The saturation field of the extended Hubbard model on the stacked square-octagon lattice

Spin-½ electrons move on an infinite three-dimensional lattice with sites A, B, C and D in each cell. Each cell's bonds, with the far end's cell offset in brackets, are of three types:
  α (in squares): A–B, A–D, B–C, C–D, with t = 1, V = 1
  β (between squares): A–C(1,0,0), B–D(0,1,0), with t = 1, V = 1
  γ (between layers): A–A(0,0,1), B–B(0,0,1), C–C(0,0,1), D–D(0,0,1), with t = 0.25, V = 0.25
Each site has five bonds.

  H = Σ_bonds [−t T_ij + V n_i n_j] + Σ_sites U d_i,

with T_ij = Σ_σ (c†_iσ c_jσ + h.c.), n_i = n_i↑ + n_i↓ and d_i = n_i↑ n_i↓. Here U = 1. There is n = 1 electron per site. A field adds −ω times the total Sᶻ. What is the least ω = ω_c at which the state with all spins up is a ground state?

Bounds are rounded outwards (lower ones down, upper ones up), and Lanczos's values of Δ up. Percentages come from the printed bounds.

A lower bound on ω_c. The polarized state cannot hop, and is an eigenstate of H with energy 1.75 per site. If one flipped spin changes H by Δ, a dilute gas of them wins for ω < −Δ. Apply S⁻_A − S⁻_B + S⁻_C − S⁻_D, summed over the cells R with phase exp(ik·R) at k = (π, π, π). Lanczos's recursion from this state has the diagonal elements 0, 0.03, ≈1.0590, ≈1.0359, ≈1.0039 and squared couplings 12.5, 12.1916, ≈10.527, ≈12.996. Numbers marked ≈ are rounded from exact fractions, which the later steps use. Two vectors give Δ = 0.015 − √(9/40000 + 12.5) ≤ −3.5205, and further ones −4.7241, −5.1286 and −5.3560.
A larger basis has every configuration, up to translation, that H reaches in a few steps from a flip within one site. With 76 of them, the lowest Δ is about −4.000 at k = (0, 0, 0), −4.091 at (0, 0, π/2), −4.177 at (0, 0, π), −4.342 at (0, π, 0), −4.528 at (0, π, π), −4.570 at (π, π, 0) and −4.758 at (π, π, π). At k = (π, π, π) the proved bounds are:
steps | configurations | ω_c is at least
1 | 24 | 3.5231
2 | 76 | 4.7577
3 | 180 | 5.2011
4 | 360 | 5.4193
5 | 636 | 5.5654
The flip can also fall apart. A hole at k = (π, π, π) changes H by at most −7.0000, and a distant down electron at k = (0, 0, 0) by at most 1.0000, so ω_c ≥ 6, which is better.

An upper bound. Spread the terms of one cell of H − ωSᶻ − μ Σ n_i over equivalent places in a cluster operator h, or in several (I, II, …). The whole is then a positive sum of symmetric copies of these, so if all spins up is lowest in each, it is an exact ground state. The table has the least ω for which this was proved, with each type of term's total shared equally and with the shares optimized. In equal sharing, each of several clusters counts once for every symmetric copy that it has per cell. All sites are equivalent. Sites are named by position, so B100 is site B of cell (1,0,0).
row | sites | bonds | equal weights | optimized | excess over 6 | seconds
(a) | A000 B000; A000 C100; A000 A001 | 1α; 1β; 1γ | 12.199 | 8.361 | 39% | 0.1
(b) | A000 B000 D010; A000 B000 A001 | 1α 1β; 1α 1γ | 13.102 | 7.512 | 25% | 0.2
(c) | A000 B000 A001 C100 | 1α 1β 1γ | 11.320 | 7.164 | 19% | 0.1
(d) | A000 B000 A001 B001 D010 | 2α 1β 2γ | 8.658 | 7.017 | 17% | 0.3
(e) | A000 B000 C000 B001 D010 | 2α 1β 1γ | 11.895 | 6.906 | 15% | 0.3
(f) | A000 B000 C000 D000 A001 C100 | 4α 1β 1γ | 10.316 | 6.778 | 13% | 1
(g) | A000 A001 B001 D001 A002 C101 | 2α 1β 2γ | 14.280 | 6.784 | 13% | 0.9
(h) | A000 B000 C000 D000 A001 B001 D010 | 5α 1β 2γ | 10.452 | 6.692 | 12% | 5
(i) | A000 A001 B001 C001 D001 A002 C101 | 4α 1β 2γ | 11.919 | 6.684 | 11% | 4

Row (a), with sites numbered from 1 as listed, has bonds α 12 in I, β 12 in II and γ 12 in III. At ω = 8.37 and μ = 3.134, take
  h on I = −4 T_12 + 2.286(d_1 + d_2)/2 + 4 n_1 n_2 − 6.704(n_1 + n_2)/2 − 19.125(Sᶻ_1 + Sᶻ_2)/2.
  h on II = −2 T_12 + 1.143(d_1 + d_2)/2 + 2 n_1 n_2 − 3.451(n_1 + n_2)/2 − 9.562(Sᶻ_1 + Sᶻ_2)/2.
  h on III = −T_12 + 0.571(d_1 + d_2)/2 + n_1 n_2 − 2.381(n_1 + n_2)/2 − 4.793(Sᶻ_1 + Sᶻ_2)/2.
All spins up has −12.2665, −6.232 and −3.7775. With Sᶻ lower by ½, 1, 3/2, … the lowest levels exceed that by about 0.13, 0.007, 9.70, 19.13 on I; 0.12, 0.003, 4.90, 9.56 on II; 0.29, 0.008, 2.69, 4.79 on III. So ω_c ≤ 8.37. The table's 8.361 has a separate certificate, not shown, with less rounded coefficients.

Row (b) has bonds α 12, β 23 in I and α 12, γ 13 in II. At ω = 7.52 and μ = 3.794, take
  h on I = −0.924 T_12 − 2 T_23 − 0.458 d_1 + 2.705 d_2 + 0.031 d_3 + 1.531 n_1 n_2 + 2 n_2 n_3 − 0.991 n_1 − 4.572 n_2 − 1.705 n_3 − 1.987 Sᶻ_1 − 6.279 Sᶻ_2 − 4.296 Sᶻ_3.
  h on II = −3.076 T_12 − T_13 + 2.318 d_1 + 0.737 d_2 − 1.333 d_3 + 2.469 n_1 n_2 + n_1 n_3 − 4.664 n_1 − 2.874 n_2 − 0.37 n_3 − 8.755 Sᶻ_1 − 6.609 Sᶻ_2 − 2.154 Sᶻ_3.
All spins up has −10.018 and −13.198. The levels exceed that by about 0.02, 0.004, 0.61, 2.57, 8.14, 12.56 on I; 0.02, 0.007, 0.95, 2.92, 11.21, 17.52 on II. So ω_c ≤ 7.52. The table's 7.512 has a separate certificate.

Row (e) has bonds α 12 23, β 25, γ 24. At ω = 6.91 and μ = 4.266, take
  h = −4(T_12 + T_23)/2 − 2 T_25 − T_24 + 0.31(d_1 + d_3)/2 + 3.807 d_2 − 0.272 d_4 + 0.155 d_5 + 4(n_1 n_2 + n_2 n_3)/2 + 2 n_2 n_5 + n_2 n_4 − 4.58(n_1 + n_3)/2 − 9.116 n_2 − 1.077 n_4 − 2.291 n_5 − 7.978(Sᶻ_1 + Sᶻ_3)/2 − 13.815 Sᶻ_2 − 1.858 Sᶻ_4 − 3.989 Sᶻ_5.
All spins up has −23.884. The levels exceed that by about 0.05, 0.003, 0.73, 2.14, 3.43, 5.15, 7.76, 10.06, 20.06, 27.64. So ω_c ≤ 6.91. The table's 6.906 has a separate certificate.

Row (f) has bonds α 12 14 23 34, β 16, γ 15. At ω = 6.78 and μ = 4.181, take
  h = −2.785(T_12 + T_14)/2 − 1.215(T_23 + T_34)/2 − 2 T_16 − T_15 + 3.302 d_1 + 0.886(d_2 + d_4)/2 − 0.418 d_3 + 0.085 d_5 + 0.145 d_6 + 3.754(n_1 n_2 + n_1 n_4)/2 + 0.246(n_2 n_3 + n_3 n_4)/2 + 2 n_1 n_6 + n_1 n_5 − 8.525 n_1 − 4.685(n_2 + n_4)/2 − 0.158 n_3 − 1.163 n_5 − 2.193 n_6 − 11.213 Sᶻ_1 − 7.723(Sᶻ_2 + Sᶻ_4)/2 − 2.346 Sᶻ_3 − 1.779 Sᶻ_5 − 4.059 Sᶻ_6.
All spins up has −23.284. The levels exceed that by about 0.05, 0.002, 0.56, 1.43, 2.56, 3.94, 5.58, 7.70, 10.02, 12.56, 20.95, 27.12. So ω_c ≤ 6.78. The table's 6.778 has a separate certificate.

Row (i) is best, and equal weights reach only 8.658. Result: 6 ≤ ω_c ≤ 6.684. So no larger complex can lie more than 0.684 per flip below the best of the trial states. The upper bound comes from row (i), by a separate certificate that is not shown.